The order of the low levels of He₅⁸⁺ (centred square, R = 1.25 bohr)

Two electrons move in the continuum around fixed nuclei: He(2), He(3), He(4) and He(5) go round a square, at a distance R from He(1) at its centre, where R = 1.25. In atomic units Ĥ = h₁ + h₂ + 1/r₁₂, with h = −∇²/2 − 2/r_He(1) − 2/r_He(2) − 2/r_He(3) − 2/r_He(4) − 2/r_He(5). Energies omit the nuclear repulsion, 4·4/1.25 + 4·4/1.7678 + 2·4/2.5 ≈ 25.051. The point group is D4h, with He(1) at (0, 0, 0) and He(2) at (1.25, 0, 0) and the others placed by symmetry. Levels are numbered 1¹A₁g, 2¹A₁g, … in each sector. How much of their order can be proved?

Bounds are rounded outwards (lower ones down, upper ones up). Gaps come from the printed numbers.

The states of h below −2.36 are counted by the eigenvalues above 1 of its Birman–Schwinger kernel. Expanding that in 1925 Sturmians, with a bound on the rest, shows that eigenvalue number 27 is at most 0.985, so there are only 26: 5×a₁g + 4×eu + 2×b₁g + 3×a₂u + 2×b₂g + 2×eg + b₂u + b₁u. Gaussian orbitals |i⟩ approximate those, and eu + a₁g + b₂g + eg more allow for correlation. Bounds on their residuals prove h ≥ Σ eᵢ|i⟩⟨i| − 2.36(1 − P), where P projects on all 32. These are the main ones used below, with their radius about the centre of charge, their mean inverse distance from each kind of centre (which shows where they sit) and their e:

orbital | √⟨r²⟩ | ⟨1/r_He(1)⟩ | ⟨1/r_He(2)⟩ | e
1a₁g | 0.819 | 2.00 | 0.84 | −8.461
1eu | 1.27 | 0.92 | 0.95 | −6.728
1b₁g | 1.41 | 0.79 | 1.02 | −5.948
2a₁g | 1.36 | 1.40 | 0.89 | −5.755
1a₂u | 1.3 | 0.98 | 0.66 | −5.200
1b₂g | 1.6 | 0.72 | 0.67 | −4.348
1eg | 1.7 | 0.69 | 0.61 | −3.949
3a₁g | 1.8 | 0.71 | 0.57 | −3.883

Without repulsion a configuration has its bare energy, the sum of its e. A state with an electron outside P is only known to lie above −8.461 − 2.36 = −10.821, a ceiling on every bound from these orbitals. Bazley's projection restores part of the repulsion: by Cauchy–Schwarz, 1/r₁₂ is at least the operator that is (Q r₁₂ Q)⁻¹ on a set Q of configurations and 0 elsewhere, so that replacement lowers every level. Here Q holds all 1024 products, and the true Ĥ in the same space gives upper bounds (49 s). Each gap is relative to the level's distance below the one-electron ion at −8.459.

level | leading configuration (uncertified) | its bare energy | lower | upper | gap
1¹A₁g | (1a₁g)² 96% | −8.461 − 8.461 = −16.922 | −15.829 | −15.752 | 1.1%
1³Eu | 1a₁g 1eu 99% | −8.461 − 6.728 = −15.189 | −14.503 | −14.481 | 0.37%
1¹Eu | 1a₁g 1eu 98% | −8.461 − 6.728 = −15.189 | −14.286 | −14.218 | 1.2%
1³B₁g | 1a₁g 1b₁g over 99% | −8.461 − 5.948 = −14.409 | −13.729 | −13.695 | 0.65%
1¹B₁g | 1a₁g 1b₁g 92% | −8.461 − 5.948 = −14.409 | −13.705 | −13.661 | 0.85%
1³A₁g | 1a₁g 2a₁g over 99% | −8.461 − 5.755 = −14.216 | −13.515 | −13.474 | 0.82%
2¹A₁g | 1a₁g 2a₁g 86% | −8.461 − 5.755 = −14.216 | −13.302 | −13.164 | 2.9%
1³A₂u | 1a₁g 1a₂u 99% | −8.461 − 5.200 = −13.661 | −12.947 | −12.913 | 0.76%
1³A₂g | (1eu)² over 99% | −6.728 − 6.728 = −13.456 | −12.832 | −12.814 | 0.41%
1¹B₂g | (1eu)² 96% | −6.728 − 6.728 = −13.456 | −12.826 | −12.808 | 0.41%
1¹A₂u | 1a₁g 1a₂u 97% | −8.461 − 5.200 = −13.661 | −12.823 | −12.743 | 1.9%
2¹B₁g | (1eu)² 88% | −6.728 − 6.728 = −13.456 | −12.634 | −12.533 | 2.5%
3¹A₁g | (1eu)² 85% | −6.728 − 6.728 = −13.456 | −12.622 | −12.540 | 2.0%
1³B₂g | 1a₁g 1b₂g 99% | −8.461 − 4.348 = −12.809 | −12.180 | −12.155 | 0.68%
2³Eu | 1eu 1b₁g 97% | −6.728 − 5.948 = −12.676 | −12.157 | −12.139 | 0.49%
2¹B₂g | 1a₁g 1b₂g 94% | −8.461 − 4.348 = −12.809 | −12.128 | −12.087 | 1.1%
2¹Eu | 1eu 1b₁g 54% | −6.728 − 5.948 = −12.676 | −11.982 | −11.942 | 1.1%
3³Eu | 1eu 2a₁g 97% | −6.728 − 5.755 = −12.483 | −11.888 | −11.853 | 1.0%
1³Eg | 1a₁g 1eg 98% | −8.461 − 3.949 = −12.410 | −11.808 | −11.783 | 0.75%
1¹Eg | 1a₁g 1eg 93% | −8.461 − 3.949 = −12.410 | −11.806 | −11.780 | 0.78%
2³A₁g | 1a₁g 3a₁g 98% | −8.461 − 3.883 = −12.344 | −11.769 | −11.732 | 1.1%
4¹A₁g | 1a₁g 3a₁g 96% | −8.461 − 3.883 = −12.344 | −11.750 | −11.702 | 1.5%

The same calculation puts every other level at −11.610 or above, so exactly 9·1 + 3·2 + 6·3 + 4·6 = 57 states lie lower, counting each level's spin and spatial degeneracy. The proved order is 1¹A₁g < 1³Eu < 1¹Eu < {1³B₁g, 1¹B₁g} < 1³A₁g < 2¹A₁g < 1³A₂u < {1³A₂g, 1¹B₂g, 1¹A₂u} < {2¹B₁g, 3¹A₁g} < {1³B₂g, 2³Eu} < 2¹B₂g < 2¹Eu < 3³Eu < {1³Eg, 1¹Eg} < {2³A₁g, 4¹A₁g}, with overlapping enclosures in braces. Repulsion puts 2³Eu below 2¹B₂g, although 1eu 1b₁g starts 0.133 above 1a₁g 1b₂g.

Separate Temple–Lehmann bounds with correlated Gaussians narrow 1¹A₁g to [−15.7609983, −15.7609392], 1³Eu to [−14.483878, −14.483528] and 1¹Eu to [−14.228894, −14.228415].

Where one configuration makes up at least half of both a triplet and a singlet of the same symmetry, the best of these enclosures test Hund's rule. The means are those of the pure configuration in each spin:

configuration | levels | ⟨r₁₂⟩ | ⟨1/r₁₂⟩ | singlet − triplet | lower level
1a₁g 1eu | 1³Eu, 1¹Eu | 1.58, 1.23 | 0.722, 1.03 | [0.254634, 0.255463] | triplet
1a₁g 1b₁g | 1³B₁g, 1¹B₁g | 1.56, 1.51 | 0.721, 0.848 | [−0.010, 0.068] | undecided
1a₁g 2a₁g | 1³A₁g, 2¹A₁g | 1.51, 1.39 | 0.749, 1.13 | [0.172, 0.351] | triplet
1a₁g 1a₂u | 1³A₂u, 1¹A₂u | 1.51, 1.31 | 0.768, 0.978 | [0.090, 0.204] | triplet
1a₁g 1b₂g | 1³B₂g, 2¹B₂g | 1.71, 1.69 | 0.672, 0.736 | [0.027, 0.093] | triplet
1eu 1b₁g | 2³Eu, 2¹Eu | 2.06, 1.43 | 0.547, 1.03 | [0.157, 0.215] | triplet
1a₁g 1eg | 1³Eg, 1¹Eg | 1.78, 1.76 | 0.646, 0.690 | [−0.023, 0.028] | undecided
1a₁g 3a₁g | 2³A₁g, 4¹A₁g | 1.83, 1.82 | 0.626, 0.675 | [−0.018, 0.067] | undecided